Contact forces on a line: energy bounds for ABCD with masses 4 : 1 : 6 : 1

Particles on a continuous line, at zero total momentum, have H = Σpᵢ²/2mᵢ − Σgᵢⱼ δ(xᵢ − xⱼ), with ħ = 1, masses m_A = 4, m_B = 1, m_C = 6 and m_D = 1, and couplings g_AB = 1, g_AC = 1, g_AD = 2, g_BC = 0, g_BD = 1 and g_CD = −1. Bound the bottom E of the spectrum of ABCD, and test its stability.

Bounds given as decimals are rounded outwards (lower ones down, upper ones up), and decimal values of ε down. Percentages come from the printed numbers.

Pairs. If the kinetic energy is shared out as Σaᵢⱼpᵢⱼ², with pᵢⱼ conjugate to xᵢ − xⱼ, each attractive pair contributes at least −g²/4a. With μ the reduced mass, the naive a = 1/(6μ) drops the pairs' overall motion, and Hall and Post's a = (mᵢ + mⱼ)/(2μΣm) does not. Their optimized version also mixes spectators' momenta into each pᵢⱼ (particles are numbered alphabetically). Percentages are gaps to the best upper bound, relative to its size.
The attractive pairs AB, AC, AD and BD get a = (5/24, 5/72, 5/24, 1/3) and E ≥ −6/5 − 18/5 − 24/5 − 3/4 = −207/20 (228%), or a = (25/96, 25/144, 25/96, 1/6) and E ≥ −24/25 − 36/25 − 96/25 − 3/2 = −387/50 (145%). With p₁₂ = (p₁ − p₂)/2 + (102/251)p₃ + (177/502)p₄, p₁₃ = (p₁ − p₃)/2 + (11/69)p₂ + (11/46)p₄, p₁₄ = (p₁ − p₄)/2 + (67/282)p₂ + (35/94)p₃ and p₂₄ = (p₂ − p₄)/2 − (55/318)p₁ − (33/212)p₃, the shares can be a = (0.37098, 0.19583, 0.55805, 0.42512), rounded down, and E ≥ −4.331 (37%).

Orderings. Cut space into the orderings of the particles, and split each contact's g into shares y and y′ for the two orderings that meet there. In one ordering, give the particles numbers u that step up by y from left to right. Completing the squares |∂ᵢΨ + 2mᵢuᵢΨ|², with Σmu shifted to 0, absorbs those shares and leaves the energy ε = −2[Σmu² − (Σmu)²/Σm], so E ≥ min ε. One choice is y = g/2. Another is Barta's, 2mᵢuᵢ = −∂ᵢ ln ψ for ψ = exp(−Σκᵢⱼ|xᵢ − xⱼ|) with κ = μg, and then ε is ψ's local energy. Mirror images are counted together.
Here κ = 4/5 (AB), 12/5 (AC), 8/5 (AD), 0 (BC), 1/2 (BD) and −6/7 (CD).
ordering | ε for y = g/2 | 2mu from ψ | its ε
ABCD | −35/24 | −24/5, 3/10, 114/35, 87/70 | −4.582
ABDC | −17/8 | −24/5, 3/10, 207/70, 54/35 | −7.496
ACBD | −17/8 | −24/5, 114/35, 3/10, 87/70 | −4.582
ACDB | −35/24 | −24/5, 114/35, 17/70, 13/10 | −4.639
ADBC | −275/24 | −24/5, 137/70, 13/10, 54/35 | −5.839
ADCB | −17/8 | −24/5, 137/70, 54/35, 13/10 | −5.839
BACD | −59/24 | −13/10, −16/5, 114/35, 87/70 | −3.782
BADC | −83/24 | −13/10, −16/5, 207/70, 54/35 | −6.696
BCAD | −107/24 | −13/10, −54/35, 8/5, 87/70 | −2.136
BDAC | −227/24 | −13/10, −17/70, 0, 54/35 | −1.073
CABD | −41/8 | −54/35, 0, 3/10, 87/70 | −1.016
CBAD | −107/24 | −54/35, −13/10, 8/5, 87/70 | −2.136
Halving is limited by ADBC, where u = (0, 1, 3/2, 3/2) and E ≥ −2[67/4 − (23/2)²/12] = −275/24 (263%). Barta's choice is limited by ABDC, and gives E ≥ −7.496 (138%).

Best shares. Maximizing min ε, with y + y′ ≥ g at each contact, is a convex problem, whose solution is rounded here. The last column compares its multipliers with the orderings' probabilities in the best one-term trial state, each rounded so that they add up to 1.
ordering | y | ε | probability
ABCD | 0.67, 0.14, 0.05 | −3.445 | 0.025 / 0.032
ABDC | 0.57, 0.85, −1.05 | −3.372 | 0.063 / 0.028
ACBD | 0.72, −0.14, 0.53 | −3.338 | 0.072 / 0.059
ACDB | 0.77, −0.22, 0.47 | −3.415 | 0.088 / 0.071
ADBC | 1, 0.15, −0.58 | −3.373 | 0.057 / 0.040
ADCB | 1.22, −0.78, 0.58 | −3.412 | 0.059 / 0.054
BACD | 0.33, 0.66, 0.07 | −3.343 | 0.076 / 0.097
BADC | 0.43, 1.27, −1.07 | −3.382 | 0.148 / 0.087
BCAD | 0.54, 0.34, 0.78 | −3.390 | 0.099 / 0.137
BDAC | 0.19, 0.73, 0.23 | −3.382 | 0.119 / 0.161
CABD | 0.28, 0.27, 0.81 | −3.402 | 0.096 / 0.133
CBAD | −0.54, 0.73, 1 | −3.373 | 0.098 / 0.101
So E ≥ −3.445, and with six decimals in y, E ≥ −3.383 (7.3%, 0.1 s).

Upper bounds. The state exp(−Σ c × gap between neighbours) is continuous if each rate c depends only on the two groups that the gap separates, and an ordering then has weight Π1/c, as does its mirror image.
Barta's ψ has c = 24/5 (A|BCD), 13/10 (B|ACD), 54/35 (C|ABD), 87/70 (D|ABC), 9/2 (AB|CD), 54/35 (AC|BD) and 199/70 (AD|BC), and the weighted mean of its unrounded ε gives E ≤ −2.827. Rates (4.3, 1.4, 1.9, 1.7, 4.1, 2.2, 2.9) give −3.062, and a sum of six such terms gives −3.154 (2.6 s).

Result. The same method bounds the fragments, whose energies are the break-up thresholds. For the whole cluster, −3.383 ≤ E ≤ −3.154. The thresholds obey E(ABD) ≥ −2.767, E(ACD) ≥ −2.293, E(ABC) ≥ −1.639 and E(BC) + E(AD) ≥ −1.600, and the rest are no lower than the last, so ABCD is stable by at least 0.38.